Gap of an XYZ ferromagnet at its factorizing field on the cubic lattice

Spins ½ sit on the cubic lattice (each site has 6 neighbours). H sums a term h over the bonds: P + (3/2)Q, where P projects on 2|↑↑⟩ − 3|↓↓⟩ and Q on the singlet. Bound the least nonzero level Δ in the limit of large tori.

All bounds are rounded outwards (lower ones down, upper ones up). The percentage width comes from the printed bounds.

In Pauli matrices, h = 5/8 − (63/104)XX′ − (15/104)YY′ − (1/8)ZZ′ − (5/52)(Z + Z′). The two uniform products of |↑⟩ ± (√6/3)|↓⟩ have zero energy, and overlap by 1/5 per site.

Upper bounds. Call one ground state's spin 0 and the orthogonal spin 1. Then h gives 01 the energy 63/52 and 11 the energy 1/13, with amplitude −15/52 for 01 ↔ 10 and −√6/13 for 01 ↔ 11. Waves of a few flips become orthogonal to both ground states on large tori. One flip spread evenly over all sites costs 6 × 12/13 = 72/13. The normalized uniform waves of one flip and two on bonds have the matrix [[72/13,−6√2/13], [−6√2/13,317/26]], whose lowest level gives Δ ≤ 5.48. Bloch waves of all configurations within 1 move of one flip (4 per cell, 0.04 s) give 5.48, and 99.1% of the best one's weight is on single flips. Allowing up to 4 moves gains nothing in the first 3 digits.

Lower bounds come from H² ≥ γH. In H², products of disjoint bonds are ≥ 0, and adjacent ones obey {h,h′} ≥ −c(h + h′), with c set by the worse parity sector of three spins:
on ↓↑↑, ↑↓↑, ↑↑↓, ↓↓↓: h + h′ = [[55,−39,0,−24], [−39,78,−39,0], [0,−39,55,−24], [−24,0,−24,72]]/52, {h,h′} = [[1248,−2145,2097,−1800], [−2145,3042,−2145,1872], [2097,−2145,1248,−1800], [−1800,1872,−1800,2592]]/2704, c = 0.2969 ≤ 0.297
Also h ≤ h² ≤ (3/2)h. So each bond is left with γ = 1 − 10 × 0.297 ≈ −2.0, which proves nothing.

Knabe's argument squares the star of bonds at each site, which counts each adjacent pair once and each h² twice. The star of 6 has gap ≥ 1.113. Then each bond is left with γ = 1.113 + 1.113 − 3/2, and Δ ≥ 0.726.
The squares of bonds have gap ≥ 1.535 (a root of 338x³ − 3211x² + 9026x − 7512). Square each instead, correct the count of h², and pay c for the adjacent pairs left over. Then each bond is left with γ = 4 × 1.535 − 9/2 − 2 × 0.297, and Δ ≥ 1.046.

A semidefinite program instead splits H² − γH, sharing out its nearby products and each P and Q among clusters so that every cluster's operator is ≥ 0:
clusters added | shapes so far | unknown weights | Δ ≥ | seconds
three connected sites | 2 | 4 | fails (≈ −1.6) | 0.02
a site with its neighbours and all their mutual bonds | 3 | 8 | 1.05 | 0.1
loops of 4 sites | 4 | 12 | 3.05 | 0.2
all connected sets of 4 | 10 | 48 | 3.13 | 0.3
all connected sets of 5 | 33 | 297 | 4.33 | 0.8
two loops with a common bond, up to 7 sites | 35 | 325 | 5.29 | 1
Without the products of disjoint bonds, the last row would give 1.05.

So 5.29 ≤ Δ ≤ 5.48, a width of 3.5% of the upper bound.